Is there a complete gap above band 1 of a hexagonal lattice with plane group p6?

An atom in the infinite continuum has H = −∇² + V with

V = −0.8 [cos x + cos y + cos(x − y)] + 0.4 [cos(4x − y) + cos(3x − 4y) + cos(x + 3y)].

The coordinates are the phases bᵢ·r of the cell's reciprocal basis, so ∇² = ∂x² + ∂x∂y + ∂y², with energies in units of ħ²b₁²/2m. Reciprocal vectors G = (h, j) have integer entries, and |G|² = h² + hj + j². Bound Δ = min E₂(k) − max E₁(k), over the whole Brillouin zone of the primitive cell.

Bounds are rounded outwards (lower ones down, upper ones up), and squared distances are rounded up. Percentages and bounds on Δ come from the printed numbers, unless marked “before rounding” or “by slope”.

Term by term V ≥ −(0.8×3 + 0.4×3) = −3.6, and subdividing the cell proves V ≥ v = −2.39. Treated as separate oscillators (uncertified), the wells give no gap above band 1, to the digits shown.

well at (in units of π) | per primitive cell | V | curvatures κ | quanta √(2κ) | lowest level
(0.29, 0.08) | 6 | −2.39 | 2.19, 6.18 | 2.09, 3.52 | 0.42
(2/3, 4/3) | 2 | 0.60 | 3.30, 3.30 | 2.57, 2.57 | 3.17

Symmetry and time reversal leave 1/6 of the zone, a triangle with corners Γ = (0, 0), K′ = (2/3, −1/3) and K = (1/3, 1/3), where |k|² ≤ 1/3. Plane waves up to a cutoff give upper bounds. On the rest H(k) ≥ d(G) = (|G| − |k|max)² − 2.39. If every d exceeds 0.4, subtracting Σ V|G⟩⟨G|V/(d − 0.4) over them (Schur) gives a lower matrix, whose levels below 0.4 are lower bounds at every k. Where a coarse search puts the edges, the two matrices give:

G² up to | waves | least d | E₁ at K′ | E₂ at M = (1/2, 0)
3 | 13 | (√4 − 0.577)² − 2.39 ≈ −0.4 | ≤ −0.90, no lower bound | ≤ 0.31, no lower bound
4 | 19 | (√7 − 0.577)² − 2.39 ≈ 1.9 | [−1.041, −0.969] | [0.03, 0.20]
13 | 55 | (√16 − 0.577)² − 2.39 ≈ 9.3 | [−0.9956, −0.9868] | [0.1379, 0.1446]
27 | 97 | (√28 − 0.577)² − 2.39 ≈ 19.8 | [−0.99272, −0.99246] | [0.14000, 0.14046]
49 | 187 | (√52 − 0.577)² − 2.39 ≈ 41.6 | [−0.99268, −0.99266] | [0.14007, 0.14008]

With 187 waves, the symmetry points and corners show that Δ ≤ 0.15 + 1 = 1.15:

k | levels for V = 0 | E₁ | E₂
Γ | 0, 1 (×6) | [−1.01, −1.00] | [0.26, 0.27]
M = (1/2, 0) | 1/4 (×2) | [−1.00, −0.99] | [0.14, 0.15]
K′ | 1/3 (×3) | [−1.00, −0.99] | [0.17, 0.18]

In between, use that H(k) − |k|² is affine in k. Cut the domain into six cells and freeze the lowest state of each centre. Its energy is at least E₁ and convex in k, so the corners prove E₁ ≤ −0.96:

corners | top Ritz value there
Γ, (1/3, −1/6), (1/6, 1/6) | −0.97, −0.97, −0.97
(1/6, 1/6), (1/3, −1/6), (1/3, 1/12) | −0.98, −0.96, −0.98
(1/6, 1/6), (1/3, 1/12), K | −0.98, −0.98, −0.96
(1/3, −1/6), (1/2, 0), (1/3, 1/12) | −0.96, −0.97, −0.98
(1/3, −1/6), K′, (1/2, 0) | −0.96, −0.96, −0.96
(1/3, 1/12), (1/2, 0), K | −0.98, −0.97, −0.96

For E₂, cut the domain afresh, and in each cell add to the lower matrix a large multiple of the projector on the centre's lowest state. That has rank one, so the least eigenvalue μ is still at most E₂. For any point c, μ − |k − c|² is concave in k, so its least value at the corners bounds the whole cell. With rounded entries this gives E₂ ≥ 0.11:

corners | μ there | c | squared distance to c | least difference
Γ, (1/3, −1/6), (1/6, 1/6) | 0.23, 0.16, 0.16 | (0.25, 0) | 0.07, 0.03, 0.03 | 0.13
(1/6, 1/6), (1/3, −1/6), (1/3, 1/12) | 0.18, 0.18, 0.14 | (0.33, 0.04) | 0.03, 0.05, 0.01 | 0.13
(1/6, 1/6), (1/3, 1/12), K | 0.16, 0.15, 0.14 | (0.29, 0.25) | 0.04, 0.03, 0.02 | 0.12
(1/3, −1/6), (1/2, 0), (1/3, 1/12) | 0.17, 0.12, 0.15 | (0.47, −0.03) | 0.06, 0.01, 0.02 | 0.11
(1/3, −1/6), K′, (1/2, 0) | 0.16, 0.14, 0.13 | (0.54, −0.15) | 0.05, 0.03, 0.02 | 0.11
(1/3, 1/12), (1/2, 0), K | 0.14, 0.13, 0.14 | (0.43, 0.15) | 0.03, 0.02, 0.03 | 0.11

Conversely, E₁ ≥ −0.9926701 at K′ and E₂ ≤ 0.1400746 at M = (1/2, 0), so Δ ≤ 1.1327447. The slack is the distance to that, as a share of its size. Now bisect the worst cell repeatedly, each half keeping its parent's bound if that is better. Here the corner values and distances aren't rounded. For comparison, the last column uses only that √(E + 2.39) has slope at most 1 in k, with at least as many cells.

cells | max E₁ ≤ | min E₂ ≥ | Δ ≥ | slack | time | Δ ≥, by slope
1 + 1 | −0.88 | −0.02 | 0.86 | 24% | 30 ms | −0.70
6 + 6 | −0.960 | 0.115 | 1.075 | 5.1% | 0.2 s | 0.17
24 + 24 | −0.9847 | 0.1387 | 1.1234 | 0.82% | 1.0 s | 0.65
100 + 100 | −0.9914 | 0.1400 | 1.1314 | 0.12% | 4.2 s | 0.89
400 + 100 | −0.9926628 | 0.1400734 | 1.1327362 | 0.00075% | 7.3 s | 1.02

So 1.1327362 ≤ Δ ≤ 1.1327447, and the gap is complete. Before rounding, the cutoff's uncertainty in the two levels behind the upper bound makes up 27% of this interval. Discarding the cells whose bounds rule them out puts the maximum within 0.11 of K′ and the minimum within 0.0046 of M = (1/2, 0), up to symmetry, so the gap is indirect.

The same proof at other depths gives:

V scaled by | max E₁ | min E₂ | Δ
0.25 | [0.08, 0.09] | [0.32, 0.33] | [0.23, 0.25]
0.5 | [−0.24, −0.22] | [0.34, 0.35] | [0.56, 0.59]
0.75 | [−0.60, −0.59] | [0.28, 0.29] | [0.87, 0.89]
1 | [−0.9926701, −0.9926628] | [0.1400734, 0.1400746] | [1.1327362, 1.1327447]